The head of the 2 ← 0 band of ¹⁴N¹²⁷I

For the ³Σ⁻ state of ¹⁴N¹²⁷I, with electron spin ignored, let ρ = r/(1.983 Å) > 0 be the scaled bond length and z = 1 − 1/ρ. At rotational quantum number J, in cm⁻¹,

H_J = 0.3399(−d²/dρ² + J(J + 1)/ρ²) + V, V = 264700z² − 415000z³ − 387000z⁴ − 891000z⁵ + 13000000z⁶.

The constant B = 0.3399 belongs to the reduced mass 12.611 u. V was fitted to CCSD(T)/def2-TZVPP energies from 1.75 to 2.36 Å (rms error 4 cm⁻¹ about its unrounded minimum) and made to keep a single well outside that range; the rounded numbers define H_J.

Its eigenvalues are E(v, J), v = 0, 1, …. The R branch has lines R(J) = E(2, J + 1) − E(0, J). Find a J at which they stop rising and turn back, and prove it. All claims are about this model, not about experiment.

Bounds, including derived ones, are rounded outwards (lower ones down, upper ones up). Widths come from the rounded bounds, not all of which are printed.

An uncertified grid solution has rotational constants B₀ = 0.338401 and B₂ = 0.332258. With m = J + 1 the lines are then near 1170.29 + 0.670659m − 0.006143m², highest at J ≈ 53.6. The centrifugal term −4Dm³, with D = 0.3399²/264700 = 4.36×10⁻⁷, moves this to 52.4, and the grid's own lines peak at J = 52. A proof needs opposite signs for

R(52) − R(51) = E(2, 53) − E(2, 52) − E(0, 52) + E(0, 51),
R(53) − R(52) = E(2, 54) − E(2, 53) − E(0, 53) + E(0, 52).

Upper bounds alone decide neither. Sharp lower bounds up to v = 2 need a rough one on v = 3. Sturm's theorem gives V ≥ 176000(z − 0.002)² − 3 on z < 1. This Kratzer potential has the exact levels 176000·0.998²·(1 − g/n²) − 3, with g = 176000/0.3399 = 517799.353 and n = v + ½ + √(g + (J + ½)²). Hence E(3, 51) ≥ 2570.3 (n = 724.923317), E(3, 52) ≥ 2604.6 (n = 724.995393), E(3, 53) ≥ 2639.6 (n = 725.068848) and E(3, 54) ≥ 2675.2 (n = 725.143681).

At J = 53, the 3 functions ρ^(859.8 + k) exp(−850ρ), k = 0, 1, 2, have Ritz values θ = 1263.61, 1845.30, 2417.28, rounded up. The residuals (H − θᵢ)φᵢ of the Ritz vectors have the Gram matrix

G ≈ [220.5, −101.2, 34.88; −101.2, 859.7, −306.0; 34.88, −306.0, 2070].

The distances to 2639.6 are d = 1376, 794.3, 222.3. Lehmann's lower bounds are the eigenvalues of the matrix form of Temple's formula,

θᵢδᵢⱼ − Gᵢⱼ/√(dᵢdⱼ) ≈ [1263.45, 0.10, −0.06; 0.10, 1844.21, 0.73; −0.06, 0.73, 2407.97],

namely E(0, 53) ≥ 1263.44, E(1, 53) ≥ 1844.21 and E(2, 53) ≥ 2407.96.

The table's first two rows take their upper bounds from ρ^859.8 to ρ^861.8, times exp(−850ρ), and each later row adds one power at either end. Widths of enclosures are relative to 2B = 0.6798, the spacing of lines near the band's origin. Bounds that are not printed are kept to 7 decimals. Lehmann's times leave out optimizing the Kratzer potential and the exponents.

lower bounds | width of E(0, 53) | width of E(2, 53) | R(52) − R(51) | R(53) − R(52) | time
Kratzer | 9060% | 37500% | [−317, 317] | [−317, 317] | 200 ms
Lehmann, 3 functions | 25% | 1370% | [−10, 10] | [−10, 10] | 30 ms
Lehmann, 5 functions | 0.029% | 1320% | [−9, 9] | [−9, 9] | 20 ms
Lehmann, 7 functions | 0.00081% | 4.0% | [−0.025, 0.031] | [−0.038, 0.017] | 30 ms
Lehmann, 9 functions | 4.4×10⁻⁵% | 0.22% | [0.0013, 0.0042] | [−0.0122, −0.0091] | 30 ms
Lehmann, 11 functions | 1.5×10⁻⁵% | 0.0073% | [0.002716, 0.002814] | [−0.01063, −0.01052] | 40 ms
Lehmann, 13 functions | 1.5×10⁻⁵% | 8.8×10⁻⁵% | [0.0027651, 0.0027663] | [−0.0105720, −0.0105706] | 50 ms

Both signs are first decided with 9 functions. The last row gives

J | E(0, J) | E(2, J + 1) | R(J)
51 | [1192.9334443, 1192.9334444] | [2381.1305950, 2381.1305954] | [1188.1971506, 1188.1971511]
52 | [1227.8790469, 1227.8790470] | [2416.0789632, 2416.0789638] | [1188.1999162, 1188.1999169]
53 | [1263.4868205, 1263.4868206] | [2451.6761655, 2451.6761661] | [1188.1893449, 1188.1893456]

So the R branch of ¹⁴N¹²⁷I turns back at J = 52, about 17.9 cm⁻¹ above the band's origin. The rigid estimate 53.6 is 2 lines too late, and the corrected one, 52.4, names the right line.

Gaps and ratios use the printed bounds unless stated. Intermediate decimals and uncertified values are each rounded from full precision, but the formula for the lines and both estimates of J use the printed constants.